Delsarte–Yudin bounds for 19 particles on the sphere S⁵ with the soft-core repulsion 1/(1 + r³)

N = 19 classical particles lie on the unit sphere in ℝ⁶, and r is the chord between two. The energy E sums 1/(1 + r³) over all 171 pairs, and E₀ is its minimum. Particles may coincide.

Bounds, including those on the energy's second difference in N, are rounded outwards (lower ones down, upper ones up). Gaps and the slack on the trial come from the printed bounds.

Write 1/(1 + r³) as f(t), with t = x·y = 1 − r²/2. The zonal polynomials of S⁵ are P₁ = t, P₂ = (6t² − 1)/5, P₃ = (8t³ − 3t)/5, P₄ = (80t⁴ − 48t² + 3)/35, P₅ = (24t⁵ − 20t³ + 3t)/7, … By the addition theorem, each structure factor S_k = 1 + (2/19) Σ_pairs P_k(t) is a sum of squares. For h = Σ c_k P_k,
E = 180.5 c₀ − 9.5 h(1) + Σ_pairs (f − h) + 9.5 Σ_(k≥1) c_k S_k,
so E₀ ≥ 180.5 c₀ − 9.5 h(1) if h ≤ f and c₁, c₂, … ≥ 0. Numerically f = 0.309 + 0.364 P₁ + 0.258 P₂ + 0.123 P₃ + 0.0302 P₄ − 0.0131 P₅ − 0.0236 P₆ − 0.0197 P₇ + … The negative P₅ term rules out h = f.

Linear programs find h, and interval arithmetic proves h ≤ f. The dual optimum (uncertified) gives a particle w partners at each contact point t, and its first negative S_k shows the least degree worth trying next.
degree | t (w) with w ≥ 0.01 | f(t) | lower bound | next S_k ≤ −0.002 (k ≤ 14) | seconds
1 | −0.056 (18) | 0.246 | 42.04 | S₂ = −2.5 | 0.06
2 | −1 (2.1), 0.069 (15.9) | 0.111, 0.282 | 44.87 | S₃ = −1.7 | 0.1
3 | −0.583 (5.3), 0.167 (12.7) | 0.151, 0.317 | 45.8170 | – | 0.07

The best of 300 descents has, numerically, 5 kinds of site (8 + 6 + 2 + 2 + 1), with t from −0.832 to 0.416. Its S_k start 8×10⁻⁸, 0.0089, 0.018, 1.2, 1.9, 0.82, 0.55. Its verified energy gives 45.8170 ≤ E₀ ≤ 45.9048. Random positions average 52.901, so the correlation energy (the amount that the upper bound saves) is 6.996. Relative to the correlation energy, the gap is 55% at degree 1, 15% at 2 and 1.3% at 3.

A short certificate is exactly
h = 0.3026 + 0.34 P₁ + 0.211 P₂ + 0.074 P₃,
with h ≤ f proved on 13 subintervals. It has h(1) = 0.9276 against f(1) = 1, so E₀ ≥ 45.8071. Its slack on the trial is 0.0977. From unrounded values, the S_k supply 31.6% of that, including S₂ (18.3%) and S₃ (13.3%). The table shares out the rest, assigning the trial's pairs to the nearest local minimum of f − h.
t | P₁, P₂, P₃ | f | h | pairs | share of slack
−0.586 | −0.586, 0.212, 0.03 | 0.1504 | 0.1503 | 51 | 26.8%
0.166 | 0.166, −0.167, −0.092 | 0.3170 | 0.3170 | 120 | 41.6%
1 | 1, 1, 1 | 1.0000 | 0.9276 | 0 | 0%

The same h gives E₀ ≥ 0.1513N² − 0.4638N for every N.
N | lower | upper
17 | 35.841 | 35.987
18 | 40.672 | 40.804
19 | 45.8071 | 45.9048
20 | 51.2440 | 51.2867
21 | 56.9835 | 57.0793
With the best bounds for 19, this puts E₀(20) − 2E₀(19) + E₀(18) between 0.10 and 0.46.